Classical Heisenberg spins on the fcc lattice, with J₁, J₂ and J₅

The infinite fcc lattice consists of the integer points (x, y, z) with x + y + z even, with metric R² = x² + y² + z². Each site has a classical unit vector S in three dimensions, and H = Σ J Sᵢ·Sⱼ, counting each pair once, with couplings labelled by symmetry class.

class | R² | example | pairs per site
1 | 2 | (0,0,0) to (1,1,0) | 6
2 | 4 | (0,0,0) to (2,0,0) | 3
5 | 10 | (0,0,0) to (3,1,0) | 12

Bound the ground-state energy per site, E₀, for (J₁, J₂, J₅) = (10, 9, 2), (1, 1, 1), (−4, −2, 1) and (−2, 1, −2).

The Luttinger–Tisza method relaxes |S| = 1 on every site to ⟨|S|²⟩ = 1 on average. The energy is then a quadratic form in Fourier modes, so E₀ ≥ min λ(k), where λ is Λ = ½ Σ J e^(ik·r), summed over the separations r. Here k·r = ux + vy + wz.
Λ = 2J₁(cos u cos v + cos u cos w + cos v cos w) + J₂(cos 2u + cos 2v + cos 2w) + 2J₅(cos 3u cos v + cos 3u cos w + cos u cos 3v + cos u cos 3w + cos 3v cos w + cos v cos 3w)

Symmetric points of the zone give:
k₁ = (0°, 0°, 0°): 6J₁ + 3J₂ + 12J₅
k₂ = (180°, 0°, 0°): 3J₂ − 2J₁ − 4J₅
k₃ = (180°, 90°, 0°): J₂ − 2J₁ − 4J₅
k₄ = (90°, 90°, 90°): −3J₂

For (10, 9, 2), in terms of each class's mean C = ⟨Sᵢ·Sⱼ⟩, the energy per site is E = 60C₁ + 27C₂ + 24C₅ ≥ −111. A squared sum of the spins a, b, c, … of a cluster is never negative, and averaging it over the cluster's symmetry images constrains these means. Brackets give the classes of its pairs.
On the square a (1,−1,0), b (0,0,0), c (2,0,0), d (1,1,0) [ab, ac, bd, cd in class 1; ad, bc in 2], ⟨|a + b + c + d|²⟩ = 4 + 8C₁ + 4C₂, so L₁ = 1 + 2C₁ + C₂ ≥ 0.
On the 6-site cluster a (1,0,−1), b (0,0,0), c (2,0,0), d (1,1,0), e (1,3,0), f (1,0,1) [ab, ac, ad, bd, bf, cd, cf, df in 1; af, bc, de in 2; ae, be, ce, ef in 5], ⟨|a + b + c + d + e + f|²⟩ = 6 + 16C₁ + 6C₂ + 8C₅, so L₂ = 3 + 8C₁ + 3C₂ + 4C₅ ≥ 0. So E + 27 = 6L₁ + 6L₂ + 3(1 + C₂) ≥ 0.
In floating point, λ = 111, −1, −19, −27 at the symmetric points. The least found is −27, at k₄.
Collinear spins at azimuth k·r on the site at r, with k = (90°, 90°, 90°), all at polar angle 90° (as whenever none is given), have C = (0, −1, 0) and E = −27. So E₀ = −27. Relative to the size of the upper bound, the gaps were 311% (bonds) and 0 (squares). The lower bound used only ⟨|S|²⟩ = 1, so it holds for every mode. The uniform mode has eigenvalue 111, so at magnetization M, E ≥ −27 + 138M², and a field h ≥ 276, which adds −hM, saturates the spins.

For (1, 1, 1), E = 6C₁ + 3C₂ + 12C₅ ≥ −21.
On a (1,0,−1), b (0,0,0), c (2,0,0), d (1,3,0), e (1,0,1) [ab, ac, be, ce in 1; ae, bc in 2; ad, bd, cd, de in 5], ⟨|a + b + c + 2d + e|²⟩ = 8 + 8C₁ + 4C₂ + 16C₅, so L₃ = 2 + 2C₁ + C₂ + 4C₅ ≥ 0. So E + 6 = 3L₃ ≥ 0.
Here λ = 21, −3, −5, −3 at the symmetric points. A numerical search suggests the line k = (q, q, q). Along it, with t = cos 2q, λ = 12t² + 12t − 3, which is least at t = −1/2, where it is −6. The least found is −6, at k = (60°, 60°, 60°).
Coplanar spins with k = (60°, 60°, 60°) have C = (1/4, −1/2, −1/2) and E = −6. So E₀ = −6. The gaps were 250% (bonds) and 0 (squares).

For (−4, −2, 1), E = −24C₁ − 6C₂ + 12C₅ ≥ −42.
On a (0,0,0), b (1,1,0), c (3,1,0), d (0,2,0) [ab, bd in 1; ad, bc in 2; ac, cd in 5], L₄ = ⟨|a − 2b + c + d|²⟩ = 7 − 8C₁ − 2C₂ + 4C₅ ≥ 0. So E + 21 = 3L₄ ≥ 0.
Here λ = −18, −2, 2, 6 at the symmetric points. A numerical search suggests the line k = (q, q, q). Along it, with t = cos 2q, λ = 12t² − 12t − 18, which is least at t = 1/2, where it is −21. The least found is −21, at k = (30°, 30°, 30°).
Coplanar spins with k = (30°, 30°, 30°) have C = (3/4, 1/2, 0) and E = −21. So E₀ = −21. The gaps were 100% (bonds) and 0 (squares).

For (−2, 1, −2), E = −12C₁ + 3C₂ − 24C₅ ≥ −39.
On (0,0,0), (3,1,0), (0,2,0) [ac in 2; ab, bc in 5], ⟨|a − 2b + c|²⟩ = 6 + 2C₂ − 8C₅, so L₅ = 3 + C₂ − 4C₅ ≥ 0. So E + 33 = 3L₅ + 12(1 − C₁) + 12(1 − C₅) ≥ 0.
Here λ = −33, 15, 13, −3 at the symmetric points. The least found is −33, at k₁.
Collinear spins with k = (0°, 0°, 0°) have C = (1, 1, 1) and E = −33. So E₀ = −33. The gaps were 18% (bonds) and 0 (squares).